Band bottom of a face-centred cubic array of quantum dots with space group Fd3̄m

A particle in the infinite continuum has H = −∇²/(4π²) + V. The cell is spanned by perpendicular vectors of length 1, with extra translations (0, 1/2, 1/2), (1/2, 0, 1/2) and (1/2, 1/2, 0). With centres in fractional coordinates, V = −0.8 in cubes of side 0.22 (parallel to the axes) centred at (1/8, 1/8, 1/8) and (3/8, 3/8, 7/8); and V = 0 elsewhere. Bound its least energy E₀.

Bounds are rounded outwards (lower ones down, upper ones up), and each term in a sum's upper bound is rounded up. Percentage widths come from the printed numbers.

The cubes fill f = 8×0.22³ ≈ 0.085184 of the cell. So ⟨V⟩ ≈ −0.0681472, its variance is σ² ≈ 0.04987, and −0.8 ≤ E₀ ≤ −0.06814. Wave vectors are listed in the reciprocal basis, so exp(2πi G·r) is periodic for integers G = (h, j, l) that are all even or all odd, and |G|² = h² + j² + l². The ground state is periodic, and every wave but the constant has kinetic energy t = |G|² ≥ 3. Temple's bound is ⟨V⟩ − σ²/(3 − 0.8 − ⟨V⟩) ≥ −0.0902. Capping all those t at 3 lowers H to 3 + V minus 3 times the projector on the constant. So E is a lower bound if 3 + V − E is positive, with harmonic mean at least 3. At E = −0.08931 that mean is 1/(0.085184/2.28931 + 0.914816/3.08931) ≈ 3.000007.

The Fourier coefficients are V(G) = V f F S, where F is the product of sin x/x at x = π × side × each Cartesian component of G, and S is the mean of exp(−2πi G·r) over the centres. Let w sum |V(G)|² over a set of equivalent G, so that by Parseval the w total σ². Among the first shells, it vanishes for (2, 0, 0), (2, 2, 2) and (4, 2, 0). Off the constant, H ≥ t − 0.8, so by the Schur complement any E below 2.2 with Σ w/(t − 0.8 − E) ≤ ⟨V⟩ − E is a lower bound. Try E = −0.07659, with F and w calculated from unrounded values:

G | count | t | F | S | w | w/(t − 0.72341) ≤
(1, 1, 1) | 8 | 3 | 0.784 | −0.707 | 0.011431 | 0.005022
(2, 2, 0) | 12 | 8 | 0.505 | −1 | 0.01421 | 0.001953
(3, 1, 1) | 24 | 11 | 0.359 | −0.707 | 0.007202 | 0.000701
(4, 0, 0) | 6 | 16 | 0.133 | −1 | 0.000494 | 0.000033
(3, 3, 1) | 24 | 19 | 0.165 | 0.707 | 0.00151 | 0.000083

The remaining 0.01502, or 30% of σ², has t ≥ 24 and adds at most 0.000646. The total, 0.008438, is under ⟨V⟩ − E ≥ 0.008442, so E₀ ≥ −0.07659, which beats −0.08931.

Now keep all waves below t = Λ, and write [g] for a function's matrix in them. Schur's bound subtracts ([V²] − [V]²)/(Λ − 0.8 − E) from [V]. Capping the kinetic energy at Λ replaces [V] by [1/(Λ + V − E)]⁻¹ − Λ + E, since a positive g is at least [1/g]⁻¹. Either way, E is a lower bound if t plus that matrix has no eigenvalue below E.

waves | Λ | Ritz (upper) | Schur | capped | width/(⟨V⟩ − E₀) | time
1 | 3 | −0.068 | −0.090 | −0.090 | 309% | 3 ms
15 | 8 | −0.0720 | −0.0781 | −0.0779 | 83% | 4 ms
59 | 16 | −0.0749 | −0.0763 | −0.0762 | 18% | 10 ms
169 | 32 | −0.07512 | −0.07564 | −0.07563 | 7.2% | 44 ms
411 | 56 | −0.07523 | −0.07544 | −0.07544 | 2.9% | 0.3 s
965 | 99 | −0.075267 | −0.075360 | −0.075360 | 1.3% | 2.5 s

So −0.075360 ≤ E₀ ≤ −0.075267. The table's percentages take ⟨V⟩ − E₀ as 0.0071198. From 169 waves on, the width falls about as Λ^−1.5. The Ritz state has kinetic energy 0.0078, and 10% of its weight in the cubes, which fill 8.5%.

Second-order perturbation theory has Σw/t ≈ 0.003810 + 0.001776 + 0.000655 + 0.000031 + 0.000079, plus at most 0.000626. Its energy, in [−0.07513, −0.07449], is provably too high.

At other strengths:

V scaled by | ⟨V⟩ | capped, one wave | E₀ from 411 waves
−1 | 0.06815 | 0.05458 | [0.06202, 0.06219]
0.25 | −0.01704 | −0.01814 | [−0.017463, −0.017450]
1 | −0.06815 | −0.08931 | [−0.07544, −0.07523]
4 | −0.27259 | −1.00982 | [−0.4291, −0.4238]